Grand potential of free fermions on the stacked triangular lattice with two types of bond at T = 1

The infinite stacked triangular lattice has a site at each integer (r₁,r₂,r₃). Sites that differ by (1,0,0) or (0,1,0) share a bond of type 1, and those that differ by (0,0,1) or (1,−1,0) share a bond of type 2. Spinless fermions hop with the one-particle matrix h, whose elements are −3 on type 1 and −1 on type 2, at zero chemical potential. With Boltzmann's constant 1, bound W = −T ln 2 − Ω, where Ω is the grand potential per site.

Bounds are rounded outwards (lower ones down, upper ones up), and the gaps between them come from the printed numbers.

Over h's eigenvalues ε, Ω = ⟨ε⟩/2 − T⟨ln 2cosh(ε/2T)⟩. So W is the mean of g(x) = ln cosh((1/2)√x) over the spectrum of x = h². As a sum of T ln(1 + x/ν²) over Matsubara frequencies ν, g has derivatives of alternating sign. The largest absolute row sum of h is 16, so x ≤ 256.

Summing the squares in a row of hᵏ gives the diagonal of h²ᵏ.
h²: 4×3² + 4×1² = 40; h⁴: 40² + 4×18² + 4×9² + 16×6² + 4×2² + 4×1² = 3816; h⁶: 4×279² + 4×117² + 108² + 4×90² + 4×81² + 16×54² + 16×27² + 16×18² + 12×9² + 8×3² + 4×1² = 500980.

For k = 0, 1, …, the moments mₖ = ⟨xᵏ⟩ begin 1, 40, 3816, 500980, 78552040, 13785244200, 2609322477300. The means of (256 − x)xᵏ begin 216, 6424, 475916, 49698840, 6324078040, 919700037900.

A Gauss, Radau or Lobatto rule replaces the spectrum by a few weighted nodes with the same moments up to order K, fixing none, one or both ends of x's range as nodes. The others are the roots of a polynomial that is orthogonal under the weight which vanishes at those ends. The rule integrates a Hermite interpolant of g, whose remainder has one sign, so rules with a node at 0 give lower bounds and the others upper bounds.
K = 1: Lobatto gives (27/32) g(0) + (5/32) g(256), so W ≥ 1.141.
   Gauss gives g(40), so W ≤ 2.471.
K = 2: Radau gives (277/477) g(0) + (200/477) g(477/5), so W ≥ 1.757.
   Radau gives 0.95466 g(803/27) + (277/6109) g(256) ≈ 1.9455 + 0.3313, so W ≤ 2.277.
K = 3: Lobatto gives 0.5050 g(0) + 0.4767 g(74.08) + 0.01831 g(256) ≈ 0 + 1.7211 + 0.1338, so W ≥ 1.854.
   Gauss, from the roots of 554x² − 87085x + 1369336, gives 0.81702 g(17.722) + 0.182982 g(139.471) ≈ 1.1655 + 0.9537, so W ≤ 2.120.
K = 4: Radau, from the roots of x² − 224.624x + 8904.61, gives 0.4195 g(0) + 0.49708 g(51.407) + 0.08340 g(173.2) ≈ 0 + 1.4378 + 0.4910, so W ≥ 1.928.
   Radau, from the roots of x² − 124.779x + 1507.71, gives 0.74329 g(13.556) + 0.247240 g(111.223) + 0.009474 g(256) ≈ 0.8716 + 1.1324 + 0.0692, so W ≤ 2.074.

Gaps are relative to the last row's midpoint, W ≈ 2.00, and some odd K are skipped.
K | W ≥ | W ≤ | gap/W
5 | 1.955 | 2.039 | 4.2%
6 | 1.976 | 2.025 | 2.5%
7 | 1.984 | 2.014 | 1.5%
8 | 1.991 | 2.009 | 0.90%
10 | 1.9965 | 2.0034 | 0.35%
12 | 1.9985 | 2.0012 | 0.14%
14 | 1.9993 | 2.0004 | 0.055%
These rules and 14 exact moments took 0.1 s. The high-temperature series begins 5 − 159/8 + 25049/144 − 4769231/2304 ≈ −1911, with growing terms. Over a range of T, K = 8 gives:
T | W ≥ | W ≤
4 | 1.040468 | 1.040471
2 | 1.56688 | 1.56767
1 | 1.991 | 2.009
1/2 | 2.240 | 2.310
1/4 | 2.367 | 2.480

The derivatives of ½√x tanh(√x/2T) and of √x alternate too. At K = 14, the first gives the energy −2.5126 ≤ ⟨H − μN⟩ ≤ −2.5058 per site, hence for the entropy s = (⟨H − μN⟩ − Ω)/T, 0.1798 ≤ s ≤ 0.1878. The second gives −2.621 ≤ Ω ≤ −2.555 at T = 0.